Quantum bond vibrations in a C₁₈H₁₂⁺ skeleton with one five-membered ring, two six-membered rings and one eight-membered ring

In a Su–Schrieffer–Heeger model without Coulomb terms, 17 π electrons in all, each of spin ½, move on 18 carbon atoms, bonded along 1–2–3–4–5–6–7–8–9–1, 3–8, 4–18–17–16–15–14–13–5, 6–10–11–12–13. The one-electron matrix h has −t on each of the 21 bonds, and each t is the coordinate of its own untruncated oscillator, with the potential (t − 1)²/κ and the quantum ω. In units of an unstrained bond's hopping, κ = 1 and ω = 0.1. Enclose the ground energy E, counted from the free oscillators' zero-point energy.

Bounds are rounded outwards (lower ones down, upper ones up), and both terms of a bond's energy are rounded so as to lower it. The tables' gaps come from the printed numbers.

At t = 1, det(x + h) = x¹⁸ − 21x¹⁶ + 180x¹⁴ − 2x¹³ − 820x¹² + 28x¹¹ + 2158x¹⁰ − 148x⁹ − 3322x⁸ + 374x⁷ + 2859x⁶ − 462x⁵ − 1199x⁴ + 240x³ + 163x² − 24x − 1. The occupied Hückel levels are −2.517, −2.089, −1.820, −1.541, −1.383, −1.194, −0.786, −0.686, −0.176, the last singly, which give −24.208. A Lewis structure that doubles 1–9, 2–3, 4–18, 5–13, 6–10, 7–8, 11–12, 14–15, at t = 2, gives E ≤ −8·3 = −24.

At any geometry the electrons' energy is at least −tr|X| − μ, with X = h − μ, and tr|X| ≤ tr(A + XA⁻¹X)/2 for every matrix A > 0. That is quadratic in the t's, so H lies above a set of softened harmonic oscillators. For μ = 0 and a diagonal A, each atom adds −A/2. A bond gains −ct², with c the mean of 1/A on its two atoms, and its ground energy is −c/(1 − κc) + (ω/2)(√(1 − κc) − 1).
A = 2.5, as in McClelland's bound, gives E ≥ −18·1.25 − 21(0.6667 + 0.0113) = −36.738. Better, take A = 2.4 on the twelve atoms with two bonds and 2.8 on the six atoms with three bonds:
eight bonds of type 2–2: c = 5/12, 1 − κc = 7/12, energy −0.7143 − 0.0119
eight bonds of type 2–3: c = 65/168, 1 − κc = 103/168, energy −0.6311 − 0.0109
five bonds of type 3–3: c = 5/14, 1 − κc = 9/14, energy −0.5556 − 0.01
So E ≥ −(12·2.4 + 6·2.8)/2 − 8·0.7262 − 8·0.642 − 5·0.5656 = −36.5736.

From above, relaxing the bonds to t = 1 + κp, with p the bond order, moves the levels to −3.88, −3.29, −2.93, −2.44, −2.16, −1.95, −1.27, −1.18, −0.36, at an elastic cost of 7.217. From the unrounded levels, that determinant gives E ≤ −31.348, and mixing in states with one phonon and one electron–hole pair gives E ≤ −31.447 (30 ms). The tables give upper minus lower bound relative to the upper bound's gain over Hückel, here 7.239. The choice A = |X|, with μ at the Fermi level, makes the inequality exact at one geometry, but here μ lies on the half-filled level, so |X| is singular. The first two rows are worked above, and the last bound is a separate certificate with a full matrix A.
A | E ≥ | gap
a number | −36.738 | 73%
by number of bonds | −36.5736 | 71%
optimized (40 ms) | −32.060 | 8.5%

The optimized A leaves frequencies of 0.12 to 0.80 times ω. Against the determinant it loses 0.712, 35% of that in the potential's minimum and 65% in zero-point energy, while the phonon admixture gains 0.099. Uncertified:
bonds | relaxed t | mean t in the lower bound
1–2 | 1.54 | 1.56
1–9 | 1.77 | 1.72
2–3 | 1.65 | 1.59
3–4 | 1.51 | 1.52
3–8 | 1.40 | 1.41
4–5 | 1.40 | 1.43
4–18 | 1.60 | 1.54
5–6 | 1.59 | 1.56
5–13 | 1.53 | 1.51
6–7 | 1.44 | 1.47
6–10 | 1.58 | 1.57
7–8 | 1.75 | 1.71
8–9 | 1.41 | 1.43
10–11 | 1.68 | 1.67
11–12 | 1.64 | 1.64
12–13 | 1.63 | 1.60
13–14 | 1.40 | 1.44
14–15 | 1.76 | 1.71
15–16 | 1.51 | 1.55
16–17 | 1.68 | 1.62
17–18 | 1.59 | 1.63

one change | range of relaxed t | E ≥, optimized A | E ≤ | gap
ω = 0.03 | as above | −31.729 | −31.379 | 4.9%
ω = 0.3 | as above | −32.913 | −31.610 | 18%
ω = 0.5 | as above | −33.670 | −31.745 | 26%
ω = 1 | as above | −35.355 | −32.010 | 43%
κ = 0.1 | 1.04 to 1.07 | −25.044 | −24.932 | 15%
κ = 0.2 | 1.09 to 1.14 | −25.835 | −25.656 | 12%
κ = 0.3 | 1.13 to 1.21 | −26.618 | −26.379 | 11%
κ = 1.2 | 1.46 to 1.96 | −33.633 | −32.905 | 8.4%
κ = 1.5 | 1.51 to 2.26 | −36.021 | −35.107 | 8.4%